Cutting planes from counting electrons and coupling spins: 10 electrons in 8 orbitals of FeH₃⁻

FeH₃⁻, trigonal planar at the metal. It lies in the xz plane. Bond lengths in Å: Fe–H2, Fe–H3, Fe–H4 1.60. We keep 10 electrons in 8 delocalized ROHF/def2-SVP orbitals of the triplet, named by their main parts, and freeze the other 20. Filled in the mean field: 1 = dyz(Fe), 2 = σ(Fe–H2) + σ(Fe–H3) + σ(Fe–H4), 3 = σ(Fe–H2) − σ(Fe–H3) − σ(Fe–H4), 4 = σ(Fe–H3) − σ(Fe–H4). Half filled: 5 = d(Fe), 6 = d′(Fe). Empty: 7 = dxz(Fe), 8 = s(Fe) − s(H2) − s(H3) − s(H4).

H = Σ h_pq E_pq + ½ Σ (pq|rs)(E_pq E_rs − δ_qr E_ps), where E_pq = a_p†a_q + b_p†b_q, and a and b annihilate up and down electrons. Our bounds are for this finite model, defined by these rounded integrals, with h_pq = h_qp, (pq|rs) = (qp|rs) = (rs|pq) and all others zero. Repulsion integrals under 8 were replaced by their mean field. All energies are in millihartree.
h11 = −4836, h22 = −2975, h33 = −2891, h44 = −2927, h55 = −4759, h66 = −4704, h77 = −4685, h88 = −2394, h23 = 7, h25 = −5, h26 = −247, h28 = −62, h35 = −527, h36 = 1, h38 = −5, h47 = 576, h56 = −42, h68 = −392
(11|11) = 895, (11|22) = 344, (11|33) = 342, (11|44) = 343, (11|55) = 815, (11|66) = 833, (11|77) = 798, (11|88) = 345, (22|22) = 310, (22|33) = 317, (22|44) = 311, (22|55) = 346, (22|66) = 337, (22|77) = 348, (22|88) = 294, (33|33) = 370, (33|44) = 268, (33|55) = 343, (33|66) = 330, (33|77) = 343, (33|88) = 298, (44|44) = 384, (44|55) = 353, (44|66) = 339, (44|77) = 358, (44|88) = 300, (55|55) = 872, (55|66) = 790, (55|77) = 817, (55|88) = 340, (66|66) = 866, (66|77) = 774, (66|88) = 344, (77|77) = 836, (77|88) = 342, (88|88) = 293
(15|15) = 34, (16|16) = 24, (17|17) = 32, (23|23) = 113, (24|24) = 104, (25|25) = 9, (27|27) = 13, (28|28) = 38, (34|34) = 63, (35|35) = 26, (38|38) = 47, (47|47) = 38, (48|48) = 47, (56|56) = 36, (57|57) = 18, (67|67) = 35, (68|68) = 25, (78|78) = 10
(11|26) = 44, (11|28) = 33, (11|35) = 106, (11|47) = −124, (11|56) = 17, (11|68) = 103, (22|26) = 13, (22|28) = −28, (22|35) = 14, (22|47) = −12, (22|68) = 15, (33|23) = 75, (33|25) = −10, (33|26) = 13, (33|28) = −39, (33|35) = 8, (33|38) = −41, (33|47) = −18, (33|68) = 16, (44|23) = −81, (44|25) = 12, (44|26) = 14, (44|28) = −36, (44|35) = 19, (44|38) = 46, (44|68) = 17, (55|26) = 46, (55|28) = 27, (55|35) = 117, (55|47) = −127, (55|68) = 97, (66|26) = 44, (66|28) = 35, (66|35) = 103, (66|47) = −118, (66|68) = 107, (77|26) = 45, (77|28) = 24, (77|35) = 107, (77|47) = −128, (77|68) = 94, (88|26) = 11, (88|28) = −27, (88|35) = 14, (88|47) = −11, (88|68) = 16
(14|17) = −8, (15|16) = −9, (23|25) = −17, (23|38) = −60, (23|47) = −14, (24|27) = 24, (24|34) = −80, (24|37) = −14, (24|48) = −58, (24|78) = −20, (25|38) = 9, (26|35) = 8, (26|47) = −9, (26|68) = 11, (27|34) = −18, (27|48) = −15, (28|35) = 12, (28|47) = −18, (34|37) = 12, (34|48) = 47, (34|78) = 16, (35|47) = −23, (35|68) = 17, (37|48) = 12, (38|47) = 12, (38|58) = −8, (46|67) = −9, (47|68) = −20, (48|78) = 16, (56|58) = 8, (67|78) = 8

How far can a lower bound on the energy E of the lowest triplet be raised by linear inequalities that can be derived by hand, with no new matrix conditions? The variational 2-RDM (two-electron reduced density matrix) lower bound, or bootstrap, is a semidefinite program. Its unknowns are the one- and two-body moments (expectation values), and it minimizes ⟨H⟩ under conditions that the true state meets. The moments that it finds, the minimizer, need not be those of any state. They can be taken real, and averaged over spin rotations and the changes of orbitals' signs that leave H unchanged. For an open shell, averaging over rotations makes the program smaller but the bound weaker. We start with the sum rules ⟨N⟩ = 10, ⟨E_pq N⟩ = 10⟨E_pq⟩ and ⟨S²⟩ = 2, and with ⟨O†O⟩ ≥ 0 for every O that removes two electrons (the P condition), adds two (Q) or moves one (G). At each step we try several further conditions, and keep the cheapest that gains at least nine tenths as much as the best.

For orbital 1, say, n1 = E11, m1 = 2 − n1, q1 = n1 − 1, S1 is its spin, and z1, s1 and d1 project on zero, single and double occupation. A configuration lists the number of electrons in each orbital. The upper bound comes from a trial state, here the lowest triplet eigenvector, at −19598.526. Its main configurations, with their weights rounded down, are 12222100 63.7%, 12221200 29.5%, 12220120 3.4%, 12221020 1.3%, 12211111 0.28%, 12211210 0.25%. Numbers are computed in floating point unless they are called proved. Proved bounds are rounded outwards. Unproved energies and gains can be off by 1 in their last digit, as we round them so that they add up. Working uses the printed numbers, an expectation value given without working uses the unrounded moments, and a 0 may be a small number rounded.

Step 1. P, Q and G give −19632.281, which leaves a gap of 33.755. We show a few of the moments, rounded, in units of 10⁻³. We mostly pick ones that differ a lot from the trial state's, or that a test below depends on.
moment | meaning | trial state | minimizer
d8 | orbital 8 doubly occupied | 4 | 17
n7 | electrons in dxz(Fe) | 111 | 543
q1 | excess electrons in dyz(Fe) | 0 | 206
s1 | dyz(Fe) singly occupied | 1000 | 648
q1q6 | excess electrons in dyz(Fe) times excess electrons in d′(Fe) | 0 | −216
S6·S8 | spin correlation of d′(Fe) and orbital 8 | −3 | −21
E71² | a pair from dyz(Fe) to dxz(Fe) | 0 | −317
Against the trial state, the minimizer changes the terms of H that move no electrons by +8.84. Among the others, it saves most on moving a pair from dyz(Fe) to dxz(Fe) (−10.13), then a pair from d(Fe) to d′(Fe) (−4.69), then an electron from orbital 4 to dxz(Fe) (−4.43).

To find the numbered tests, we scan thousands of simple inequalities at the minimizer, and pick a few that it breaks, favouring short ones with a large estimated gain.

(1) The spin of orbital 8 can't pair fully with d(Fe) and d′(Fe) at once. They have spin j ≤ 1, and its product with a spin ½ is at least −(j + 1)/2. So S8·(S5 + S6) ≥ −s8.
⟨s8 + S5·S8 + S6·S8⟩ = 6 + (−15) + (−21) = −30, which is impossible. The trial state gives 4.5.

(2) An odd number of electrons in d′(Fe) leaves a net spin. With Y = q6 and T = S6 + 2 S8, Y + 2Tz is odd, so its square is at least 1, and averaging over rotations gives 3Y² + 4T² ≥ 3.
⟨Y²⟩ = ⟨1 − s6⟩ = 1000 − 758 = 242
⟨T²⟩ = ⟨¾ s6 + 3 s8 + 4 S6·S8⟩ = ¾(758) + 3(6) + 4(−21) = 502.5
⟨3Y² + 4T² − 3⟩ = 3(242) + 4(502.5) − 3000 = −264, which is impossible. The trial state gives 51. Mixing in 264/315 ≈ 84% of the trial state would repair it, so alone it can close at most that much of the gap.

(3) X = q1 + q6, the electrons in dyz(Fe) and d′(Fe) less 2, takes integer values, so X² ≥ X.
⟨X⟩ = ⟨q1 + q6⟩ = 206 + 127 = 333
⟨X²⟩ = ⟨2 − s1 − s6 + 2 q1q6⟩ = 2000 − 648 − 758 + 2(−216) = 162
⟨½X(X − 1)⟩ = ½(162) − ½(333) = −85.5, which is impossible. The trial state gives 15.4. So alone it can close at most 85.5/100.9 ≈ 85% of the gap.

A triangle inequality says that the probabilities of an occupation pattern on three spin orbitals and of its opposite have a nonnegative sum.
A condition's cost is its number of Lagrange multipliers: one for an equation or inequality, and r(r + 1)/2 for each spin block with r rows, which makes 6304 for P, Q and G. Its gain is the rise in the bound when we add it and solve again.
condition | cost | gain
(1) alone | 1 | 1.152
(2) alone | 1 | 0.784
(3) alone | 1 | 2.461
(3) for every choice of orbitals | 28 | 2.461
(2) for every choice of orbitals | 56 | 2.108
(1) for every choice of orbitals | 168 | 3.273
all triangle inequalities | 1120 | 2.663
We keep (1) for every choice of orbitals, and the gap falls to 30.482.

Step 2.
moment | meaning | trial state | minimizer
q6 | excess electrons in d′(Fe) | 286 | 102
s1 | dyz(Fe) singly occupied | 1000 | 586
q1q6 | excess electrons in dyz(Fe) times excess electrons in d′(Fe) | 0 | −249
q5n7 | excess electrons in d(Fe) times electrons in dxz(Fe) | −62 | −426
E71² | a pair from dyz(Fe) to dxz(Fe) | 0 | −370

(4) An orbital that is empty or doubly occupied acts as a spin ½ (Anderson's pseudospin), which adding a pair flips. W = ¼[(n6 − 1)(n7 − 1) − (E67² + E76²)] is a product of the pseudospins of d′(Fe) and dxz(Fe). It is ¼ or −¾ if neither is singly occupied, and otherwise 0. So W ≤ ¼(1 − s6).
⟨¼(1 − s6) − W⟩ = ⟨¼ + ¼ q6 − ¼ s6 − ¼ q6n7 + ½ E76²⟩ = 250 + ¼(102) − ¼(754) − ¼(141) + ½(−172) ≈ −34, which is impossible. The trial state gives 92. So alone it can close at most 34/126 ≈ 27% of the gap.

(5) An odd number of electrons in orbital 3 and dxz(Fe) leaves a net spin. With Y = m3 − 2 q5 − n7 + 1 and T = S3 + S7, Y + 2Tz is odd, so 3Y² + 4T² ≥ 3.
⟨Y²⟩ = ⟨5 + 3 m3 − 4 q5 − n7 + 2 z3 − 4 s5 + 2 d7 − 4 m3q5 − 2 m3n7 + 4 q5n7⟩ = 5000 + 3(23) − 4(180) − 514 + 2(5) − 4(478) + 2(186) − 4(9) − 2(25) + 4(−426) = 515
⟨T²⟩ = ⟨¾ s3 + ¾ s7 + 2 S3·S7⟩ = ¾(12) + ¾(143) + 2(−3) ≈ 110
⟨3Y² + 4T² − 3⟩ = 3(515) + 4(110) − 3000 = −1015, which is impossible. The trial state gives 85.

(6) X = q1 + m2 + q6 takes integer values, so X² ≥ X.
⟨X⟩ = ⟨q1 + m2 + q6⟩ = 239 + 8 + 102 = 349
⟨X²⟩ = ⟨2 + m2 − s1 + 2 z2 − s6 + 2 q1m2 + 2 q1q6 + 2 m2q6⟩ = 2000 + 8 − 586 + 2(2) − 754 + 2(1) + 2(−249) + 2(3) = 182
⟨½X(X − 1)⟩ = ½(182) − ½(349) = −83.5, which is impossible. The trial state gives 17. So alone it can close at most 83.5/100.5 ≈ 83% of the gap.

condition | cost | gain
(4) alone | 1 | 0.143
(5) alone | 1 | 0.295
(6) alone | 1 | 2.322
(3) alone | 1 | 2.697
(4), (5) and (6) | 3 | 2.491
(4) for every choice of orbitals | 56 | 0.219
(5) for every choice of orbitals | 168 | 0.295
(6) for every choice of orbitals | 168 | 2.336
all triangle inequalities | 1120 | 0.450
We keep (3) alone, and the gap falls to 27.785.

Step 3.
moment | meaning | trial state | minimizer
n7 | electrons in dxz(Fe) | 111 | 556
s1 | dyz(Fe) singly occupied | 1000 | 452
q5n7 | excess electrons in d(Fe) times electrons in dxz(Fe) | −62 | −348
S1·S7 | spin correlation of dyz(Fe) and dxz(Fe) | 1 | 80
E71² | a pair from dyz(Fe) to dxz(Fe) | 0 | −369

(7) An odd number of electrons in dyz(Fe), d(Fe) and dxz(Fe) leaves a net spin. With Y = q1 + q5 + n7 − 1 and T = S1 − S5 − S7, Y + 2Tz is odd, so 3Y² + 4T² ≥ 3.
⟨Y²⟩ = ⟨3 − 2 q1 − 2 q5 − n7 − s1 − s5 + 2 d7 + 2 q1q5 + 2 q1n7 + 2 q5n7⟩ = 3000 − 2(166) − 2(200) − 556 − 452 − 475 + 2(203) + 2(−27) + 2(−131) + 2(−348) = 179
⟨T²⟩ = ⟨¾ s1 + ¾ s5 + ¾ s7 − 2 S1·S5 − 2 S1·S7 + 2 S5·S7⟩ = ¾(452) + ¾(475) + ¾(149) − 2(79) − 2(80) + 2(−47) = 395
⟨3Y² + 4T² − 3⟩ = 3(179) + 4(395) − 3000 = −883, which is impossible. The trial state gives 1312. So alone it can close at most 883/2195 ≈ 40% of the gap.

(8) While dyz(Fe) holds one electron, the other orbitals have spin ½ or 3/2, to make 1 in all. Then S1·S = ½(S² + S1² − (S − S1)²) is 1 or −½. So S1·S ≤ s1.
⟨S1·S⟩ = ⟨¾ s1 + S1·S2 + S1·S3 + S1·S4 + S1·S5 + S1·S6 + S1·S7 + S1·S8⟩ = ¾(452) + (−1) + (−2) + (−9) + 79 + 94 + 80 + (−2) = 578
⟨s1 − S1·S⟩ = 452 − 578 = −126, which is impossible. The trial state gives 1.7.

(9) The spin of dyz(Fe) can couple to dxz(Fe) only while that holds one electron, and S1·S7 is −¾ in a singlet and ¼ in a triplet. So S1·S7 ≤ ¼ s7.
⟨¼ s7 − S1·S7⟩ = ¼(149) − 80 ≈ −43, which is impossible. The trial state gives 1.4.

condition | cost | gain
(7) alone | 1 | 0.162
(8) alone | 1 | 0.477
(9) alone | 1 | 0.150
(4), (5) and (6) | 3 | 0.153
(8) for every choice of orbitals | 8 | 0.587
(9) for every choice of orbitals | 56 | 0.293
(7) for every choice of orbitals | 168 | 0.162
(6) for every choice of orbitals | 168 | 0.005
all triangle inequalities | 1120 | 0.299
The last addition has cut the gain of (4), (5) and (6) from 2.491 to 0.153. We keep (8) for every choice of orbitals, and the gap falls to 27.198.

Step 4.
moment | meaning | trial state | minimizer
n7 | electrons in dxz(Fe) | 111 | 581
s1 | dyz(Fe) singly occupied | 1000 | 530
z4 | orbital 4 empty | 3 | 8
S6·S7 | spin correlation of d′(Fe) and dxz(Fe) | 0 | 86
E71² | a pair from dyz(Fe) to dxz(Fe) | 0 | −392
Against the trial state, the minimizer changes the terms of H that move no electrons by +11.04. Among the others, it saves most on moving a pair from dyz(Fe) to dxz(Fe) (−12.54), then a pair from dyz(Fe) to d(Fe) (−5.32), then two electrons from orbitals 3 and 4 to d(Fe) and dxz(Fe) (−4.05).

(10) The spin of d′(Fe) can couple to dxz(Fe) only while that holds one electron. So S6·S7 ≤ ¼ s7.
⟨¼ s7 − S6·S7⟩ = ¼(221) − 86 ≈ −31, which is impossible. The trial state gives 2.4.

(11) While orbital 4 holds one electron, the other orbitals have spin ½ or 3/2, to make 1 in all. Then S4·S = ½(S² + S4² − (S − S4)²) is 1 or −½. So S4·S ≥ −½ s4.
⟨S4·S⟩ = ⟨¾ s4 + S1·S4 + S2·S4 + S3·S4 + S4·S5 + S4·S6 + S4·S7 + S4·S8⟩ = ¾(20) + (−10) + (−1) + (−1) + (−10) + (−10) + (−10) + 1 = −26
⟨½ s4 + S4·S⟩ = ½(20) + (−26) = −16, which is impossible. The trial state gives 3.6. So alone it can close at most 16/19.6 ≈ 82% of the gap.

condition | cost | gain
(10) alone | 1 | 0.165
(11) alone | 1 | 0.349
(10) and (11) | 2 | 0.528
(11) for every choice of orbitals | 8 | 0.626
(10) for every choice of orbitals | 56 | 0.187
(9) for every choice of orbitals | 56 | 0.187
all triangle inequalities | 1120 | 0.109
We keep (11) for every choice of orbitals, and the gap falls to 26.572.

One more scan finds no promising inequality that differs much from the earlier tests, so we stop.

Erdahl's T1 condition is ⟨O†O + OO†⟩ ≥ 0 for any sum O of products of three annihilators. The three-body terms cancel. T2 is like T1, but for products of a creator followed by two annihilators. T2′ extends T2 by letting each of its two squares add its own single annihilators, on any of the same orbitals, to O.
These four additions cost 185, and close 21% of the gap. Leaving out each addition in turn would lose 0.353, 2.897, 0.613 and 0.626. For comparison, P, Q and G would leave 21.188 with all of T1 at a cost of 15792, or 5.207 with all of T2′ at a cost of 164856. On top of all of T2′, our inequalities would still gain 1.887, so it doesn't imply them all.

For the member of the multiplet with Sz = S, which S₊ annihilates, instead of the average over rotations, P, Q and G alone would cost 18200 and leave an energy gap of 6.632.

For the conditions that we kept, the Lagrange multipliers write H as a constant plus terms with nonnegative expectation values (a sum-of-squares certificate, too long to print). Rounding them and the trial state, checking in exact arithmetic and rounding the result outwards proves −19625.098 ≤ E ≤ −19598.525.
Evaluating the certificate in the trial state shows where the remaining gap is, rounded so as to add up: 2.127 in P, 3.842 in Q, 18.900 in G, 0.607 in (1) for every choice of orbitals, 0.703 in (3), 0.035 in (8) for every choice of orbitals and 0.358 in (11) for every choice of orbitals.